A sum of squares for two coupled anharmonic coordinates

(a) A particle in two dimensions has H = −∇² + V with V = x⁴/2 + x²y/4 + 4y² (ħ²/2m = 1). E₀ is its lowest energy. Enclose E₀ between a sum of squares and a Gaussian.
(b) As in (a), with V = 4x⁴ + x²y/4 + 4y².

Bounds are rounded outwards (lower ones down, upper ones up). Gaps and percentages come from the rounded numbers as printed.

(a) For any real vector field W, H = ΣAᵢ†Aᵢ + U with Aᵢ = ∂ᵢ + Wᵢ and U = V + div W − |W|². So E₀ ≥ min U.

W = (x, y) has div W = 2 and |W|² = x² + y², so
  U = x⁴/2 + x²y/4 − x² + 3y² + 2
    = (1/2)(x² + y/4 − 1)² + (95/32)(y + 4/95)² + 142/95
and E₀ ≥ 142/95 > 1.494.

W = (5x/6, 23y/12) has div W = 11/4 and |W|² = 25x²/36 + 529y²/144, so
  U = x⁴/2 + x²y/4 − 25x²/36 + 47y²/144 + 11/4
    = (1/2)(x² + y/4 − 25/36)² + (85/288)(y + 5/17)² + 54713/22032
and E₀ ≥ 54713/22032 > 2.483.

W = (4x/5, 79y/40 + 1/25) has div W = 111/40 and |W|² = 16x²/25 + 6241y²/1600 + 79y/500 + 1/625, so
  U = x⁴/2 + x²y/4 − 16x²/25 + 159y²/1600 − 79y/500 + 13867/5000
    = (1/2)(x² + y/4 − 33/50)² + x²/50 + (109/1600)(y + 28/545)² + 174088/68125
and E₀ ≥ 174088/68125 > 2.555.

Upper bound. Let ψ² be Gaussian with variances (α, β) and mean (0, y₀), so that its kinetic energy is 1/(4α) + 1/(4β). Here ⟨V⟩ = 3α²/2 + y₀α/4 + 4y₀² + 4β. With α = 1/2, β = 1/4 and y₀ = 0, E₀ ≤ (1/2 + 1) + (3/8 + 1) = 23/8 = 2.875.

So 2.555 ≤ E₀ ≤ 2.875, a gap of 11% of the zero-point energy. Numerically (uncertified) E₀ ≈ 2.8402. On the same scale the lower bounds 1.494, 2.483 and 2.555 miss it by 47%, 13% and 10%, and the upper by 1.2%.

(b) W = (7x/4, 7y/4) has div W = 7/2 and |W|² = 49x²/16 + 49y²/16, so
  U = 4x⁴ + x²y/4 − 49x²/16 + 15y²/16 + 7/2
    = 4(x² + y/32 − 25/64)² + x²/16 + (239/256)(y + 25/478)² + 44161/15296
and E₀ ≥ 44161/15296 > 2.88.

W = (8x/5, 39y/20) has div W = 71/20 and |W|² = 64x²/25 + 1521y²/400, so
  U = 4x⁴ + x²y/4 − 64x²/25 + 79y²/400 + 71/20
    = 4(x² + y/32 − 133/400)² + x²/10 + (1239/6400)(y + 38/177)² + 685621/221250
and E₀ ≥ 685621/221250 > 3.09.

Upper bound. Here ⟨V⟩ = 12α² + y₀α/4 + 4y₀² + 4β. With α = 1/4, β = 1/4 and y₀ = 0, E₀ ≤ (1 + 1) + (3/4 + 1) = 15/4 = 3.75.

So 3.09 ≤ E₀ ≤ 3.75, a gap of 18% of the zero-point energy. Numerically (uncertified) E₀ ≈ 3.683. On the same scale the lower bounds 2.88 and 3.09 miss it by 22% and 16%, and the upper by 1.8%.